Classical Heisenberg spins on the chain of face-sharing octahedra, with J₁, J₁′, J₂, J₃ and J₄

The infinite chain of face-sharing octahedra has sites (0,1,0), (1,2,0), (1,0,1), (0,2,1), (0,0,2), (1,1,2), repeated with period (2,0,0), with metric R² = 2x² + y² + yz + z². Each site has a classical unit vector S in three dimensions, and H = Σ J Sᵢ·Sⱼ, counting each pair once, with couplings labelled by symmetry class.

class | R² | example | pairs per site
1 | 3 | (0,1,0) to (1,0,1) | 2
1′ | 3 | (0,1,0) to (0,0,2) | 1
2 | 6 | (1,2,0) to (0,0,2) | 1
3 | 8 | (0,1,0) to (2,1,0) | 1
4 | 11 | (2,1,0) to (0,0,2) | 2

Bound the ground-state energy per site, E₀, for (J₁, J₁′, J₂, J₃, J₄) = (3, −3, 2, 2, 2), (5, 3, 2, −4, −1), (−20, 19, 19, −9, 2) and (−6, 1, −2, 2, 1).

Decimal bounds are rounded outwards (lower ones down, upper ones up). Gaps come from the printed bounds.

The Luttinger–Tisza method relaxes |S| = 1 on every site to ⟨|S|²⟩ = 1 on average. The energy is then a quadratic form in Fourier modes, so E₀ ≥ min λ(k), where λ is the lowest eigenvalue of Λ = ½ Σ J e^(ik·r), summed over the separations r from one sublattice to another. Here k·r = ux, and the sublattices are those of (0,1,0), (1,0,1), (0,0,2), (1,2,0), (0,2,1) and (1,1,2). The nonzero upper entries are
Λ₁₁ = Λ₂₂ = Λ₃₃ = Λ₄₄ = Λ₅₅ = Λ₆₆ = J₃ cos 2u
Λ₁₂ = Λ₁₄ = Λ₂₃ = Λ₃₆ = Λ₄₅ = Λ₅₆ = J₁ cos u
Λ₁₃ = Λ₁₅ = Λ₂₄ = Λ₂₆ = Λ₃₅ = Λ₄₆ = (1/2)J₁′ + J₄ cos 2u
Λ₁₆ = Λ₂₅ = Λ₃₄ = J₂ cos u

Symmetric points of the zone, with some exact eigenvalues, are:
k₁ = 0°: (2J₁ − J₁′ − 2J₂ + 2J₃ − 2J₄)/2 (×2), (2J₂ + 2J₃ − 2J₁ − J₁′ − 2J₄)/2 (×2), J₁′ + J₃ + 2J₄ − 2J₁ − J₂, 2J₁ + J₁′ + J₂ + J₃ + 2J₄
k₂ = 90°: J₁′ − J₃ − 2J₄ (×2), (2J₄ − J₁′ − 2J₃)/2 (×4)

For (3, −3, 2, 2, 2), in terms of each class's mean C = ⟨Sᵢ·Sⱼ⟩, the energy per site is E = 6C₁ − 3C₁′ + 2C₂ + 2C₃ + 4C₄ ≥ −17. A squared sum of the spins a, b, c, … of a cluster is never negative, and averaging it over the cluster's symmetry images constrains these means. Brackets give the classes of its pairs. Elaborate squares can do better than simple ones, but are listed only where they match the best bound from λ.
On the rectangle a (0,1,0), b (2,1,0), c (0,0,2), d (2,0,2) [ac, bd in class 1′; ab, cd in 3; ad, bc in 4], ⟨|a − b − c + d|²⟩ = 4 − 4C₁′ − 4C₃ + 4C₄, so L₁ = 1 − C₁′ − C₃ + C₄ ≥ 0.
On the square a (0,1,0), b (1,2,0), c (0,0,2), d (1,1,2) [ab, cd in 1; ac, bd in 1′; ad, bc in 2], ⟨|b + c − a − d|²⟩ = 4 − 4C₁ − 4C₁′ + 4C₂, so L₂ = 1 − C₁ − C₁′ + C₂ ≥ 0.
On the tetrahedron a (0,1,0), b (2,1,0), c (1,0,1), d (0,0,2) [ac, bc, cd in 1; ad in 1′; ab in 3; bd in 4], ⟨|2a + 3b + 2c + d|²⟩ = 18 + 24C₁ + 4C₁′ + 12C₃ + 6C₄, so L₃ = 9 + 12C₁ + 2C₁′ + 6C₃ + 3C₄ ≥ 0. So E + 31/3 = 2L₁ + 2L₂ + (2/3)L₃ + (1/3)(1 − C₁′) ≥ 0.
In floating point, λ = −5, −9 at the symmetric points. The least found is −31/3, at k = 70.5°.
Coplanar spins at azimuth k·r + φ on the site at r (one φ for each sublattice), with k = 70.5°, φ = (0°, 180°, 0°, 180°, 0°, 180°), all at polar angle 90° (as whenever none is given), have C = (−0.33381, 1, −0.33381, −0.77715, −0.77715) and E ≤ −10.3333. So −31/3 ≤ E₀ ≤ −10.3333. Relative to the size of the upper bound, the gaps were 65% (bonds) and 0.00032% (squares, at the level of rounding). The lower bound used only ⟨|S|²⟩ = 1, so it holds for every mode. The uniform mode has eigenvalue 11, so at magnetization M, E ≥ −31/3 + (64/3)M², and a field h ≥ 128/3, which adds −hM, saturates the spins.

For (5, 3, 2, −4, −1), E = 10C₁ + 3C₁′ + 2C₂ − 4C₃ − 2C₄ ≥ −21.
On (0,1,0), (1,0,1), (0,0,2) [ab, bc in 1; ac in 1′], ⟨|a + 2b + c|²⟩ = 6 + 8C₁ + 2C₁′, so L₄ = 3 + 4C₁ + C₁′ ≥ 0.
On (0,1,0), (1,2,0), (0,0,2) [ab in 1; ac in 1′; bc in 2], ⟨|a + 2b + c|²⟩ = 6 + 4C₁ + 2C₁′ + 4C₂, so L₅ = 3 + 2C₁ + C₁′ + 2C₂ ≥ 0. So E + 15 = 2L₄ + L₅ + 4(1 − C₃) + 2(1 − C₄) ≥ 0.
Here λ = −15, 3/2 at the symmetric points. The least found is −15, at k₁.
Collinear spins with k = 0°, φ = (0°, 180°, 0°, 180°, 0°, 180°) have C = (−1, 1, −1, 1, 1) and E = −15. So E₀ = −15. The gaps were 40% (bonds) and 0 (squares).

For (−20, 19, 19, −9, 2), E = −40C₁ + 19C₁′ + 19C₂ − 9C₃ + 4C₄ ≥ −91.
On (0,1,0), (0,2,1), (0,0,2) [all pairs in class 1′], ⟨|a + b + c|²⟩ = 3 + 6C₁′, so L₆ = 1 + 2C₁′ ≥ 0.
On (2,1,0), (1,0,1), (0,0,2) [ab, bc in 1; ac in 4], L₇ = ⟨|a − b + c|²⟩ = 3 − 4C₁ + 2C₄ ≥ 0.
On the sites of L₄, L₈ = ⟨|a − b + c|²⟩ = 3 − 4C₁ + 2C₁′ ≥ 0. So E + 119/2 = (3/2)L₆ + 2L₇ + 8L₈ + 19(1 + C₂) + 9(1 − C₃) ≥ 0.
Here λ = −119/2, 3/2 at the symmetric points. The least found is −119/2, at k₁.
Coplanar spins with k = 0°, φ = (0°, −60°, −120°, 60°, 120°, 180°) have C = (1/2, −1/2, −1, 1, −1/2) and E = −119/2. So E₀ = −119/2. The gaps were 53% (bonds) and 0 (squares).

For (−6, 1, −2, 2, 1), E = −12C₁ + C₁′ − 2C₂ + 2C₃ + 2C₄ ≥ −19.
On (0,1,0), (2,1,0), (1,0,1) [ac, bc in 1; ab in 3], ⟨|a + b − 2c|²⟩ = 6 − 8C₁ + 2C₃, so L₉ = 3 − 4C₁ + C₃ ≥ 0.
On the tetrahedron a (0,1,0), b (1,2,0), c (−1,0,1), d (0,0,2) [ab, ac, cd in 1; ad in 1′; bd in 2; bc in 4], ⟨|b + c − a − d|²⟩ = 4 − 6C₁ + 2C₁′ − 2C₂ + 2C₄, so L₁₀ = 2 − 3C₁ + C₁′ − C₂ + C₄ ≥ 0.
On (0,1,0), (2,1,0), (1,1,2) [ac, bc in 2; ab in 3], ⟨|2c − a − b|²⟩ = 6 − 8C₂ + 2C₃, so L₁₁ = 3 − 4C₂ + C₃ ≥ 0. So E + 19/2 = (1/2)L₇ + (7/4)L₉ + L₁₀ + (1/4)L₁₁ ≥ 0.
Here λ = −9, −3 at the symmetric points. The least found is −73/8, at k = 29°. A grid of N steps along each reciprocal period misses at most B(2π/N)²/8, where B sums bounds on Λ's second derivatives in those phases. With B = 15/2, the grids N = 8, 64, 8192 (refined only where needed, in interval arithmetic) have the least λ = −9.1059, −9.1246, −73/8, and so prove E₀ ≥ −9.69, −9.1337, −9.1251.
Coplanar spins with k = 29°, φ = (0°, 0°, 0°, 0°, 0°, 0°) have C = (0.8746197, 1, 0.8746197, 0.5299193, 0.5299193) and E ≤ −9.1249. So −9.1251 ≤ E₀ ≤ −9.1249. The gaps were 108% (bonds), 4.1% (squares) and 0.0022% (Luttinger–Tisza, all from the grid and rounding).